The first heavy-hole miniband of a Ge/SiGe superlattice with ten layers in 19 nm

At zero in-plane momentum, a heavy hole's envelope u(z) has H = −(d/dz) p (d/dz) + V, with p = (38.1/m) meV nm² for a relative mass m. These model layers repeat without end:

layer | material | d (nm) | V (meV) | m
1 | Si0.3Ge0.7 | 1 | 210 | 0.22
2 | Ge | 2.5 | 0 | 0.2
3 | Si0.3Ge0.7 | 0.5 | 210 | 0.22
4 | Ge | 3 | 0 | 0.2
5 | Si0.3Ge0.7 | 1.5 | 210 | 0.22
6 | Ge | 2.5 | 0 | 0.2
7 | Si0.3Ge0.7 | 1.5 | 210 | 0.22
8 | Ge | 2.5 | 0 | 0.2
9 | Si0.3Ge0.7 | 1 | 210 | 0.22
10 | Si0.15Ge0.85 | 3 | 100 | 0.21

Enclose miniband 1 for all Bloch vectors, in meV.

All bounds are rounded outwards (lower ones down, upper ones up). Widths, gaps and percentages come from the printed bounds.

A free (Neumann) cut lets u jump, so it can only lower the levels. A hard (Dirichlet) one forces u = 0, and can only raise them. Neither leaves any dependence on the Bloch vector. Cutting all ten interfaces leaves boxes with levels V + p(jπ/d)², from j = 0 if free and j = 1 if hard. Here p ≈ 173.18, 190.5, 173.18, 190.5, 173.18, 190.5, 173.18, 190.5, 173.18, 181.4 and pπ²/d² ≈ 1709, 301, 6837, 209, 760, 301, 760, 301, 1709, 199. Rounded outwards, the free levels start 0, 0 and the hard ones 209, 299.

Cutting through the middles of layers 1, 3, 5, 7 and 9 leaves five wells.

between layers | lowest free levels ≥ | lowest hard levels ≤
1 and 3 | 41.10 | 176.18
3 and 5 | 38.87, 209.34 | 120.71, 481.65
5 and 7 | 62.85 | 126.35
7 and 9 | 56.69 | 138.97
9 and 1 | 124.53 | 212.22

Sorted, these put miniband 1 in [38.87, 120.71] and miniband 2 above 41.10, which doesn't separate them.

Each level is certified by a count. A layer's solution with end values u and w gives ⟨H − E⟩ = a(u² + w²) − 2buw, where q = √(|E − V|/p), a = pq cot qd and b = pq/sin qd (hyperbolic if E < V). Adding these forms gives an exact Schur complement, a cyclic matrix in which neighbouring interfaces couple by −b (the last by +b if u is antiperiodic). So the levels below E number Σ ⌊qd/π⌋, over layers with E > V, plus that matrix's negative pivots (Wittrick–Williams).

By Floquet theory the bottom of miniband 1 is the first periodic level. At E = 48.04, with p and q unrounded in the later columns:

layer | E − V | q | qd | a | b
1 | −161.96 | 0.9671 | 0.967 | 224.0768 | 148.8686
2 | 48.04 | 0.5022 | 1.255 | 31.2104 | 100.6266
3 | −161.96 | 0.9671 | 0.484 | 372.9454 | 333.2263
4 | 48.04 | 0.5022 | 1.507 | 6.1573 | 95.8620
5 | −161.96 | 0.9671 | 1.451 | 186.9561 | 83.0906
6 | 48.04 | 0.5022 | 1.255 | 31.2104 | 100.6266
7 | −161.96 | 0.9671 | 1.451 | 186.9561 | 83.0906
8 | 48.04 | 0.5022 | 1.255 | 31.2104 | 100.6266
9 | −161.96 | 0.9671 | 0.967 | 224.0768 | 148.8686
10 | −51.96 | 0.5352 | 1.605 | 105.2511 | 40.6296

From the interface before layer 1, the diagonal is 329.3279, 255.2872, 404.1558, 379.1027, 193.1134, 218.1665, 218.1665, 218.1665, 255.2872, 329.3279 and the corner entry −40.6296. These rounded entries have pivots 329, 188, 350, 62.1, 45.2, 65.3, 63.1, 109, 162, 8.6, of the same signs as the exact ones, so the count is 0 + 0 = 0 and the bottom is above 48.04.

The top of miniband 1 is the first antiperiodic level. At E = 48.2:

layer | E − V | q | qd | a | b
1 | −161.8 | 0.9666 | 0.967 | 224.029 | 148.890
2 | 48.2 | 0.5030 | 1.258 | 31.041 | 100.726
3 | −161.8 | 0.9666 | 0.483 | 372.920 | 333.239
4 | 48.2 | 0.5030 | 1.509 | 5.926 | 96.006
5 | −161.8 | 0.9666 | 1.450 | 186.893 | 83.116
6 | 48.2 | 0.5030 | 1.258 | 31.041 | 100.726
7 | −161.8 | 0.9666 | 1.450 | 186.893 | 83.116
8 | 48.2 | 0.5030 | 1.258 | 31.041 | 100.726
9 | −161.8 | 0.9666 | 0.967 | 224.029 | 148.890
10 | −51.8 | 0.5343 | 1.603 | 105.131 | 40.676

From the interface before layer 1, the diagonal is 329.160, 255.070, 403.961, 378.846, 192.819, 217.934, 217.934, 217.934, 255.070, 329.160 and the corner entry 40.676. These rounded entries have pivots 329, 188, 350, 61.5, 42.9, 57.0, 39.8, 44.5, 27.0, −300, of the same signs as the exact ones, so the count is 0 + 1 = 1 and the top is below 48.2.

Bisecting on the same count gives the levels for each choice of cut:

cut at | bottom ≥ | top ≤ | excess over the last row's width | time
every interface | 0 | 209 | 1.4×10⁵% | –
every barrier | 38.87 | 120.71 | 5.6×10⁴% | 0.3 s
middle of layer 1 only | 42.50 | 52.43 | 6701% | 0.2 s on average
middle of layer 2 only | 39.4 | 62.8 | 1.6×10⁴% | –
middle of layer 3 only | 43.8 | 69.8 | 1.8×10⁴% | –
middle of layer 4 only | 40.4 | 72.0 | 2.2×10⁴% | –
middle of layer 5 only | 44.75 | 53.63 | 5982% | –
middle of layer 6 only | 47.03 | 49.48 | 1578% | –
middle of layer 7 only | 47.769 | 48.492 | 395% | –
middle of layer 8 only | 47.997 | 48.235 | 63% | –
middle of layer 9 only | 48.014 | 48.192 | 22% | –
middle of layer 10 only | 47.766 | 48.492 | 397% | –
no cut | 48.046 | 48.192 | – | 0.1 s

The free cut in layer 1 loses about 5.5 at the bottom. Adding γu² just after it and subtracting γu² just before it changes nothing in the uncut crystal, but makes the bound 46.341 at γ = 68, 44.345 at γ = 140 and −231.851 at γ = 270 meV nm. These γ are chosen from the uncut crystal's edge state, as about half, once and twice its p(du/dz)/u ≈ 135 there.

With no cut, the bottom is also at most 48.047 and the top at least 48.191, so the width lies in [0.144, 0.146]. Miniband 2 starts in [71.914, 71.915], so the gap above lies in [23.722, 23.724].